Delsarte–Yudin bounds for 18 axes on ℝP³ with the soft-core repulsion 1/(1 + (r/0.8)⁶)

N = 18 undirected axes in ℝ⁴ act as classical particles. Two at an angle θ have the distance r = sin θ. (As unit quaternions they are orientations of a rigid body, and θ is half the rotation angle.) The energy E sums 1/(1 + (r/0.8)⁶) over all 153 pairs, and E₀ is its minimum. Particles may coincide.

Bounds are rounded outwards (lower ones down, upper ones up). Gaps and the slack on the trial come from the printed bounds.

Write 1/(1 + (r/0.8)⁶) as f(t), with t = cos²θ. The zonal polynomials of ℝP³ are P₁ = (4t − 1)/3, P₂ = (16t² − 12t + 1)/5, P₃ = (64t³ − 80t² + 24t − 1)/7, P₄ = (256t⁴ − 448t³ + 240t² − 40t + 1)/9, P₅ = (1024t⁵ − 2304t⁴ + 1792t³ − 560t² + 60t − 1)/11, … By the addition theorem, each structure factor S_k = 1 + (1/9) Σ_pairs P_k(t) is a sum of squares. For h = Σ c_k P_k,
E = 162 c₀ − 9 h(1) + Σ_pairs (f − h) + 9 Σ_(k≥1) c_k S_k,
so E₀ ≥ 162 c₀ − 9 h(1) if h ≤ f and c₁, c₂, … ≥ 0. Numerically f = 0.420 + 0.723 P₁ + 0.0408 P₂ − 0.189 P₃ − 0.0419 P₄ + 0.0362 P₅ + 0.0171 P₆ + … The negative P₃ term rules out h = f.

Linear programs find h, and interval arithmetic proves h ≤ f. The dual optimum (uncertified) gives a particle w partners at each contact point t, and its first negative S_k shows the least degree worth trying next.
degree | t (w) with w ≥ 0.01 | f(t) | lower bound | next S_k ≤ −0.002 (k ≤ 20) | seconds
1 | 0.194 (16.7), 1 (0.26) | 0.334, 1 | 52.547 | S₂ = −1.2 | 0.04
2 | 0.167 (16.2), 1 (0.8) | 0.312, 1 | 52.654 | – | 0.04

The best of 300 descents puts the particles on 10 sites, to within r = 0.02: 8 sites holding 2 and 2 sites holding 1. Pairs of sites lie at t = 0 (×1), 0.028 (×4), 0.170 (×16), 0.174 (×8), 0.209 (×16). Its S_k start 0.0080, 0.33, 4.0, 0.73, 1.8, 2.8. Its verified energy gives 52.654 ≤ E₀ ≤ 53.096. Random positions average 64.28, so the correlation energy (the amount that the upper bound saves) is 11.18. Relative to the correlation energy, the gap is 4.9% at degree 1 and 4.0% at 2.

A short certificate is exactly
h = 0.3805 + 0.599 P₁ + 0.02 P₂,
with h ≤ f proved on 9 subintervals. It has h(1) = 0.9995 against f(1) = 1, so E₀ ≥ 52.645. Its slack on the trial is 0.451. From unrounded values, the S_k supply 22.7% of that, including S₁ (9.5%) and S₂ (13.2%). The table shares out the rest, assigning the trial's pairs to the nearest local minimum of f − h.
t | P₁, P₂ | f | h | pairs | share of slack
0.166 | −0.112, −0.11 | 0.3112 | 0.3112 | 145 | 76.4%
1 | 1, 1 | 1.0000 | 0.9995 | 8 | 0.9%

The same h gives E₀ ≥ 0.19025N² − 0.49975N for every N.
N | lower | trial's sites × occupancy | upper
16 | 40.708 | 6×2 + 4×1 | 41.085
17 | 46.486 | 7×2 + 3×1 | 46.947
18 | 52.645 | 8×2 + 2×1 | 53.096
19 | 59.185 | 9×2 + 1×1 | 59.657
20 | 66.105 | 10×2 | 66.473

Must particles come close? If all pairs have r ≥ r₀, h ≤ f is only needed there, and degree 20 gives E ≥ 52.719 for r₀ = 0.1, E ≥ 53.020 for r₀ = 0.2 and E ≥ 53.620 for r₀ = 0.3. The last exceeds the upper bound, so every ground state has a pair with r < 0.3.